Delsarte–Yudin and Cohn–Woo three-point bounds for 11 particles on the sphere S² with the Riesz repulsion 1/r⁵

N = 11 classical particles lie on the unit sphere in ℝ³, and r is the chord between two. The energy E sums 1/r⁵ over all 55 pairs, and E₀ is its minimum.

Bounds are rounded outwards (lower ones down, upper ones up). The percentages that pairs and triples leave or close come from the printed bounds.

With t = x·y = 1 − r²/2, a pair has f(t) = 1/(2 − 2t)^(5/2). The zonal polynomials of S² are P₁ = t, P₂ = (3t² − 1)/2, P₃ = (5t³ − 3t)/2, P₄ = (35t⁴ − 30t² + 3)/8, P₅ = (63t⁵ − 70t³ + 15t)/8, … By the addition theorem, each structure factor S_k = 1 + (2/11) Σ_pairs P_k(t) is a sum of squares. For h = Σ c_k P_k,
E = 60.5 c₀ − 5.5 h(1) + Σ_pairs (f − h) + 5.5 Σ_(k≥1) c_k S_k,
so E₀ ≥ 60.5 c₀ − 5.5 h(1) if h ≤ f and c₁, c₂, … ≥ 0.

Where should h touch f? The uniform moments are ⟨t^j⟩ = 0, 1/3, 0, 1/5, 0, … If S₁ to S_m vanished, a particle's 10 partners would have Σ t^j = 11⟨t^j⟩ − 1 = −1, 8/3, −1, 6/5, −1, … up to j = m. Rule m, the Gauss or Radau quadrature for these sums, puts w partners at each root t of a polynomial. As f's derivatives are nonnegative, its Hermite interpolant there is an h ≤ f. Each has c_k ≥ 0, and proves E₀ ≥ 5.5 Σ w f. The last column is the rule's own 1 + Σ w P_(m+1)(t), which no real configuration can make negative. All entries are calculated from the unrounded t and w.
m | polynomial | t (w) | f(t) | lower bound | S_(m+1)
1 | 10t + 1 | −1/10 (10) | 0.1393 | 7.6 | −3.9
2 | (t + 1)(27t − 5) | −1 (2.41), 5/27 (7.59) | 0.03125, 0.2950 | 12.73 | −3.4
3 | 21t² + 6t − 5 | −0.651 (4.58), 0.366 (5.42) | 0.05045, 0.5514 | 17.71 | −1.2
4 | (t + 1)(25t² + 2t − 5) | −1 (0.81), −0.489 (4.39), 0.409 (4.8) | 0.03125, 0.06534, 0.6583 | 19.08 | 0.92
At m = 5, 10t³ + 15t² − 3 has a root outside (−1, 1). Rule 4 has S₆ = 4.7, S₇ = −0.66, S₈ = 0.12, S₉ = 0.40, S₁₀ = 1.5. Imposing S_k ≥ 0 up to k = 18 gives 19.18.

For an explicit h of degree 4, round the nodes to −1, −0.5, −0.5, 0.4, 0.4 (doubled where h is tangent). Calculated unrounded and shown to 4 decimals, f's divided differences are
order 0: 0.0313, 0.0642, 0.0642, 0.6339, 0.6339
order 1: 0.0658, 0.1069, 0.6331, 2.6414
order 2: 0.0822, 0.5846, 2.2315
order 3: 0.3589, 1.8298
order 4: 1.0507
h = 0.0313 + 0.0658(t + 1) + 0.0822(t + 1)(t + 0.5) + 0.3589(t + 1)(t + 0.5)² + 1.0507(t + 1)(t + 0.5)²(t − 0.4)
= 0.1228 + 0.3751t + 1.2728t² + 2.0399t³ + 1.0507t⁴
= 0.7572 + 1.599 P₁ + 1.4489 P₂ + 0.816 P₃ + 0.2402 P₄.
Here f − h = (t + 1)(t + 0.5)²(t − 0.4)² f⁽⁵⁾(ξ)/120 ≥ 0, h(1) = 4.861 and E₀ ≥ 19.0.

Could real particles follow rule 4? Call its shells A, B, C. The polynomials ℓ_a = Σ ℓ_ak P_k that are 1 on shell a and 0 on the others are 0.1852 + 0.1111 P₁ + 0.9259 P₂, 0.1649 − 1.2879 P₁ − 1.4528 P₂, 0.6499 + 1.1768 P₁ + 0.5269 P₂. Sums of their products would be uniform averages, so a pair in shell c, at t, would carry 11 Σ ℓ_ak ℓ_bk P_k(t)/n_k − ℓ_a(1)δ_bc − ℓ_b(1)δ_ac triangles with the other sides a and b, where n_k = 1, 3, 5 counts harmonics. The table uses the unrounded t and ℓ, and takes each triangle on one of its sides.
ab on c | Gram determinant | count
AA on A | −4 | −0.226
AB on A | −2.217 | 0.477
AC on A | −0.349 | −0.436
BB on A | −0.956 | −1.14
BC on A | −0.006 | 5.052
CC on A | −0.669 | 0.179
BB on B | 0.049 | 1.82
BC on B | 0.55 | 1.781
CC on B | 0.263 | 2.077
CC on C | 0.635 | 1.864
The count is negative for AA on A, AC on A and BB on A. The count is positive, although a negative determinant forbids the triangle, for AB on A, BC on A and CC on A.

For three distinct particles x, y, z let u = x·y, v = x·z, p = y·z − uv and q = (1 − u²)(1 − v²). The zonal polynomials of the azimuths about x become Q₀ = 1, Q₁ = p, Q₂ = 2p² − q, Q₃ = 4p³ − 3pq, Q₄ = 8p⁴ − 8p²q + q², Q₅ = 16p⁵ − 20p³q + 5pq², … Averaged over triples, M_k[i, j] = 9⟨u^i v^j Q_k⟩ + ⟨u^(i+j) (1 − u²)^k⟩ is positive semidefinite, by the same addition theorem, and the Gram determinant requires q ≥ p². A semidefinite program adds this up to total degree D, and interval arithmetic verifies its bound.
D | moments | nearest shells t (w) with w > 0.06, uncertified | lower bound | seconds
8 | 40 | …, −0.79 (0.3), −0.66 (0.7), −0.43 (3.6), 0.23 (0.2), 0.42 (4.6) | 19.29 | 0.2
10 | 66 | …, −0.7 (0.6), −0.46 (3.6), −0.03 (0.4), 0.39 (2.6), 0.46 (1.9) | 19.568 | 0.3
12 | 101 | …, −0.55 (1.5), −0.41 (2.5), 0.11 (0.5), 0.42 (3.9), 0.5 (0.4) | 19.678 | 0.8
14 | 146 | …, −0.46 (3.6), −0.08 (0.3), 0.19 (0.5), 0.43 (4), 0.5 (0.2) | 19.725 | 2.7
16 | 203 | …, −0.5 (2.2), −0.4 (1.6), 0.08 (0.4), 0.34 (0.8), 0.44 (3.6) | 19.756 | 29

The best of 1000 numerical descents has, numerically, the point group C2v and 5 kinds of site (4 + 2 + 2 + 2 + 1), with t from −0.999 to 0.507. Its verified energy gives 19.756 ≤ E₀ ≤ 20.311. Pairs alone leave 5.6% of the upper bound. Triples close 9.7% of that at D = 8, 34.3% at D = 10, 44.0% at D = 12, 48.2% at D = 14 and 50.9% at D = 16, leaving 2.7%.

At D = 10 the gain over pairs (uncertified) falls to 93% without M₀, 6% without M₁, 37% without M₂, 30% without M₃ and 82% without M₄. It stays above 95% without any one of q ≥ p² and M₅. At D = 16, S₁ to S₈ are 0.0026, 0.011, 0.0018, 0.11, 1.0, 3.8, 0.18, 0.18 in the relaxed optimum and 0.0021, 0.012, 0.026, 0.14, 1.1, 3.5, 0.24, 0.24 in the trial. On the trial, the certificate's slack comes from M₃ (30%), M₂ (21%), M₄ (19%), penalized triangles (12%), M₀ (10%), M₁ (8%) and smaller terms (under 1%). No pair's slack can exceed the gap, so interval bounds on it show that a ground state has every r ≥ 0.63.